Proving the ground-state spin of a tetrahedron of two-orbital ions with 11 electrons as Hund's coupling varies

The cluster has eight orbitals and 11 electrons, with model parameters in eV:
- ions A, B, C and D: orbitals a and b at ε = 0, with b raised by 0.5; U = 1.5, J = 0.3
Each atom has Σ εᵢnᵢ + U Σ nᵢ↑nᵢ↓, plus Kanamori's (U − 5J/2)nᵢnⱼ − 2J Sᵢ·Sⱼ + J(c†ᵢ↑c†ᵢ↓cⱼ↓cⱼ↑ + h.c.) for each pair of its orbitals. The hopping −t Σσ (c†ᵢσ cⱼσ + h.c.) has t = 1.4 for A(a)–B(a), B(a)–C(a), C(a)–D(a), A(a)–D(a), A(a)–C(a) and B(a)–D(a); t = 0.7 for A(b)–B(b), B(b)–C(b), C(b)–D(b), A(b)–D(b), A(b)–C(b) and B(b)–D(b).

Let H(λ) be this Hamiltonian with J multiplied by λ. E(S) is the finite model's lowest energy with 11 electrons and total spin S. Which spin is lowest at each point of 0.2 ≤ λ ≤ 0.6?

Lower bounds are rounded down, intervals where the spin is proved are rounded inwards, and those that contain a crossing outwards. Percentages come from the printed intervals.

Values on a grid prove nothing in between, but each E is a minimum of functions linear in λ, and so is concave. It therefore lies above the chord through any two lower bounds, between their points, and below the straight line ⟨H(λ)⟩ of any one trial state, whose slope is that state's energy of the J terms per unit λ. The lower bounds below come from verified Cholesky factorizations (the numbers of multiplets are 1008 for S = 1/2 and 56 for S = 5/2; 1.5 s in all), and the lines from the lowest state at each point, rounded upwards.

λ | E(1/2) ≥ | line above E(1/2) | E(5/2) ≥ | line above E(5/2) | other spins ≥
0.2 | 11.7690 | 12.6842 − 4.5756λ | 11.9160 | 13.0688 − 5.7637λ | 11.8417
0.325 | 11.1930 | 12.7035 − 4.6475λ | 11.1951 | 13.0707 − 5.7708λ | 11.1927
0.35 | 11.0765 | 12.7114 − 4.6709λ | 11.0508 | 13.0712 − 5.7722λ | 11.0624
0.6 | 9.7863 | 13.1065 − 5.5335λ | 9.6059 | 13.078 − 5.7866λ | 9.6748

The lines above E(5/2) from λ = 0.35 and 0.6 meet at λ ≈ 0.472222, at a height of 10.3454. The nearest rival chord, under the other spins, is at 10.3840 there and clears both ends too, so S = 5/2 on that whole interval. Between λ = 0.2 and 0.325, the chord under the other spins minus the line 12.6842 − 4.5756λ above E(1/2) goes from 0.07262 to −0.00443, which gives S = 1/2 from 0.2 up to 0.317. Between λ = 0.35 and 0.325, the chord under the other spins minus the line 13.0712 − 5.7722λ above E(5/2) goes from 0.01147 to −0.002535, which gives S = 5/2 from 0.35 down to 0.330. The points were chosen one at a time, each near the middle of a long stretch that was still open. Using every interval's chords and the lines from its two ends, they decide this much:

point added | proved | share of the range left open
0.2 and 0.6 | S = 1/2 on (0.2, 0.286); S = 5/2 on (0.414, 0.6) | 32%
0.35 | S = 1/2 on (0.2, 0.3229); S = 5/2 on (0.3302, 0.6) | 1.8%
0.325 | S = 1/2 on (0.2, 0.3243); S = 5/2 on (0.3295, 0.6) | 1.3%

The doublet and the sextet cross somewhere in 0.3243 ≤ λ ≤ 0.3295. At λ = 0.325 their lines' slopes are −4.6475 and −5.7708, so raising λ favours the sextet.